A particle in a polyiamond of 14 triangles

▲A ▼B ▲C ▼D ·· ··
▼E ▲F ▼G ▲H ▼I ··
·· ▼J ▲K ▼L ▲M ▼N

These equilateral triangles of side 1 are joined along their common edges. Bound the lowest eigenvalue λ₁ of the continuum −∇² with hard walls. Is the uncorrected Crouzeix–Raviart level a lower bound?

Bounds are rounded outwards (lower ones down, upper ones up), and the tabulated levels μ are rounded down. Gaps and percentages come from the printed numbers.

The area is 7√3/2, so Faber–Krahn gives λ₁ ≥ 2.997. Along the three lattice directions, chord lengths ℓ are at most (3, 3, 3) in F, G and J; (3, 3, 2) in C, E, H, K and L; (3, 2, 2) in A and B. Each chord costs at least π²/ℓ², |∇ψ|² is 2/3 of the three squared derivatives' sum, and no triangle, listed or not, has a smaller Σ1/ℓ² than the first, so λ₁ ≥ (2π²/3)(1/9 + 1/9 + 1/9) ≥ 2.193.

Crouzeix–Raviart functions are linear on each triangle and match only at edge midpoints. Their lowest level μ obeys μu = 16u − 4s, where s sums u over the other edges of an edge's two triangles. By Collatz–Wielandt, the largest s/u for any positive u on the 15 inner edges bounds μ from below:

edge | u | s | s/u ≤
AB | 20 | 21 + 42 = 63 | 3.150
AE | 21 | 20 + 47 = 67 | 3.191
BC | 42 | 20 + 37 + 76 = 133 | 3.167
CD | 37 | 42 + 76 = 118 | 3.190
CG | 76 | 42 + 37 + 80 + 84 = 243 | 3.198
EF | 47 | 21 + 80 + 49 = 150 | 3.192
FG | 80 | 76 + 47 + 49 + 84 = 256 | 3.200
FJ | 49 | 47 + 80 + 29 = 156 | 3.184
GH | 84 | 76 + 80 + 47 + 66 = 269 | 3.203
HI | 47 | 84 + 66 = 150 | 3.192
HL | 66 | 84 + 47 + 42 + 38 = 211 | 3.197
JK | 29 | 49 + 42 = 91 | 3.138
KL | 42 | 66 + 29 + 38 = 133 | 3.167
LM | 38 | 66 + 42 + 12 = 120 | 3.158
MN | 12 | 38 | 3.167

So μ ≥ 16 − 4×269/84 = 67/21, from GH. Liu's bound 1/λ₁ ≤ 1/μ + (0.1893h)² allows for what such functions miss on triangles of side h. With h = 1 it gives λ₁ ≥ 2.863. From above, take a continuous piecewise linear ψ with these values on the lattice with h = 1/2, where dots lie on the wall:

     ·   ·   ·   ·   ·
   ·   8  10   5   ·
 ·   8  16  15   ·   ·   ·
   ·  13  20  16   6   ·
     ·  13  18  12   ·   ·   ·
       ·   9  10   5   1   ·
         ·   ·   ·   ·   ·

With Σψ² = 2439 and Σψψ′ = 5498 over neighbouring pairs, λ₁ ≤ 32(7317 − 5498)/(7317 + 5498) ≤ 4.543. On finer meshes, the same two methods give:

h | edges | μ | lower | upper | gap/upper | time
1/2 | 72 | 3.7108 | 3.591 | 4.536 | 21% | 9 ms
1/4 | 312 | 3.896 | 3.862 | 4.190 | 7.8% | 10 ms
1/8 | 1296 | 3.969 | 3.960 | 4.082 | 3.0% | 30 ms
1/16 | 5280 | 3.9990 | 3.9967 | 4.0440 | 1.2% | 0.2 s (also bounding λ₂ to λ₅)

Given λ₂ ≥ 7.73 from the last mesh, Lehmann–Goerisch with 1233 quartic functions narrows this to 4.02001 ≤ λ₁ ≤ 4.02023.

At h = 1, μ ≈ 3.237. With λ₁ ≈ 4.0201, and from h = 1 to 1/16, μ/λ₁ − 1 is −19%, −7.7%, −3.1%, −1.3% and −0.52%. So μ isn't seen to exceed λ₁ on these meshes, though only Liu's term guarantees a bound. That term accounts for 28% of the slack at h = 1/2 and 9.8% at 1/16.